14 free fermions in a polyomino of 14 squares

A · · · ·
B C D E F
G H I J K
L M · · N

A to N are unit squares. Spinless fermions fill the lowest 14 levels λₙ of the continuum −∇² in their union, which has hard walls. Bound each level and the total energy. How sharp is Yang's inequality?

Bounds are rounded outwards (lower ones down, upper ones up). Gaps and percentages come from the printed bounds.

With area 14, the Li–Yau bound on the sum is 2π×14²/14 ≥ 87.96. Cutting the region into rectangles, and freeing each side that isn't entirely wall, lowers every level. A rectangle's levels are π² times the sum of (half-waves/length)² along x and y:

piece | size | hard on | levels/π²
A | 1×1 | left, right, top | 1 + (1/2)² = 5/4; too high: 1 + (3/2)² = 13/4
BCGHLM | 2×3 | left, bottom | (1/4)² + (1/6)² = 13/144; (1/4)² + (1/2)² = 5/16; (3/4)² + (1/6)² = 85/144; (1/4)² + (5/6)² = 109/144; (3/4)² + (1/2)² = 13/16; too high: (3/4)² + (5/6)² = 181/144
DEIJ | 2×2 | bottom, top | 0 + (1/2)² = 1/4; (1/2)² + (1/2)² = 1/2; 0 + 1 = 1; (1/2)² + 1 = 5/4; 1 + (1/2)² = 5/4; too high: 1 + 1 = 2
FK | 1×2 | right, top | (1/2)² + (1/4)² = 5/16; (1/2)² + (3/4)² = 13/16; too high: (1/2)² + (5/4)² = 29/16
N | 1×1 | left, right, bottom | 1 + (1/2)² = 5/4; too high: 1 + (3/2)² = 13/4

Hard partitions raise every level:

piece | size | levels/π²
A, N | 1×1 | 1 + 1 = 2; too high: 1 + 2² = 5
BCDEFGHIJK | 5×2 | (1/5)² + (1/2)² = 29/100; (2/5)² + (1/2)² = 41/100; (3/5)² + (1/2)² = 61/100; (4/5)² + (1/2)² = 89/100; (1/5)² + 1 = 26/25; (2/5)² + 1 = 29/25; 1 + (1/2)² = 5/4; (3/5)² + 1 = 34/25; (4/5)² + 1 = 41/25; (6/5)² + (1/2)² = 169/100; 1 + 1 = 2; too high: (7/5)² + (1/2)² = 221/100
LM | 2×1 | (1/2)² + 1 = 5/4; 1 + 1 = 2; too high: (3/2)² + 1 = 13/4

Crouzeix–Raviart levels μₙ on triangles of diameter at most h give 1/λₙ ≤ 1/μₙ + (0.1893h)² (Liu). This proves λ₁₇ ≥ 20.9, which lets the Lehmann–Goerisch method turn 16 piecewise polynomial Ritz functions into lower bounds. Level by level, there are four lower bounds and two upper ones:

n | ≥ cut | ≥ enclosing 5×4 box | ≥ Liu | ≥ Lehmann | ≤ Ritz | ≤ partitioned
1 | 0.89 | 1.01 | 2.42 | 2.44302 | 2.44304 | 2.87
2 | 2.46 | 2.19 | 3.45 | 3.47440 | 3.47441 | 4.05
3 | 3.08 | 2.86 | 5.23 | 5.26379 | 5.26381 | 6.03
4 | 3.08 | 4.04 | 6.35 | 6.41405 | 6.41408 | 8.79
5 | 4.93 | 4.16 | 8.02 | 8.10039 | 8.10042 | 10.27
6 | 5.82 | 5.94 | 9.97 | 10.07838 | 10.07843 | 11.45
7 | 7.47 | 6.02 | 10.33 | 10.45434 | 10.45439 | 12.34
8 | 8.01 | 6.93 | 11.02 | 11.18945 | 11.18952 | 12.34
9 | 8.01 | 7.13 | 11.86 | 11.99425 | 11.99431 | 13.43
10 | 9.86 | 8.78 | 12.55 | 12.71217 | 12.71225 | 16.19
11 | 12.33 | 9.10 | 14.55 | 14.75022 | 14.75034 | 16.68
12 | 12.33 | 10.26 | 14.82 | 15.03293 | 15.03304 | 19.74
13 | 12.33 | 10.48 | 16.36 | 16.61496 | 16.61540 | 19.74
14 | 12.33 | 11.44 | 16.98 | 17.25756 | 17.25792 | 19.74

Below, bracketing sums the cut and partitioned columns, and the finer Liu row and the last row sum theirs. The other rows are separate runs. Rows with a polynomial degree use Lehmann–Goerisch and Ritz, on meshes that are plain or graded towards the re-entrant corners. Liu's totals are compared with the last upper bound.

method | size | total ≥ | total ≤ | gap/upper | time
bracketing | 5 and 4 pieces | 102 | 174 | 41% | –
Liu, h = 0.50 | 316 edges | 122.6 | – | 16% | 30 ms
Liu, h = 0.13 | 5296 edges | 143.9 | – | 1.3% | 0.5 s
degree 2 | 93 functions | no bound, as Ritz value 16 is 23.44 | 152.5 | – | 5 ms
degree 3 | 223 functions | 144.2 | 146.5 | 1.6% | 20 ms
degree 3, graded | 529 functions | 144.9 | 146.2 | 0.89% | 30 ms
degree 5, graded | 2391 functions | 145.7799 | 145.7814 | 0.0010% | 0.2 s

In the plane, Yang's second inequality limits each level to three times the mean of those before it. For n = 2 to 14, the Ritz values make that at most 7.33, 8.88, 11.2, 13.2, 15.5, 17.9, 19.9, 21.6, 23.2, 24.7, 26.5, 28.0, 29.7. It comes closest at n = 6, where Lehmann's bound is 65% of the limit.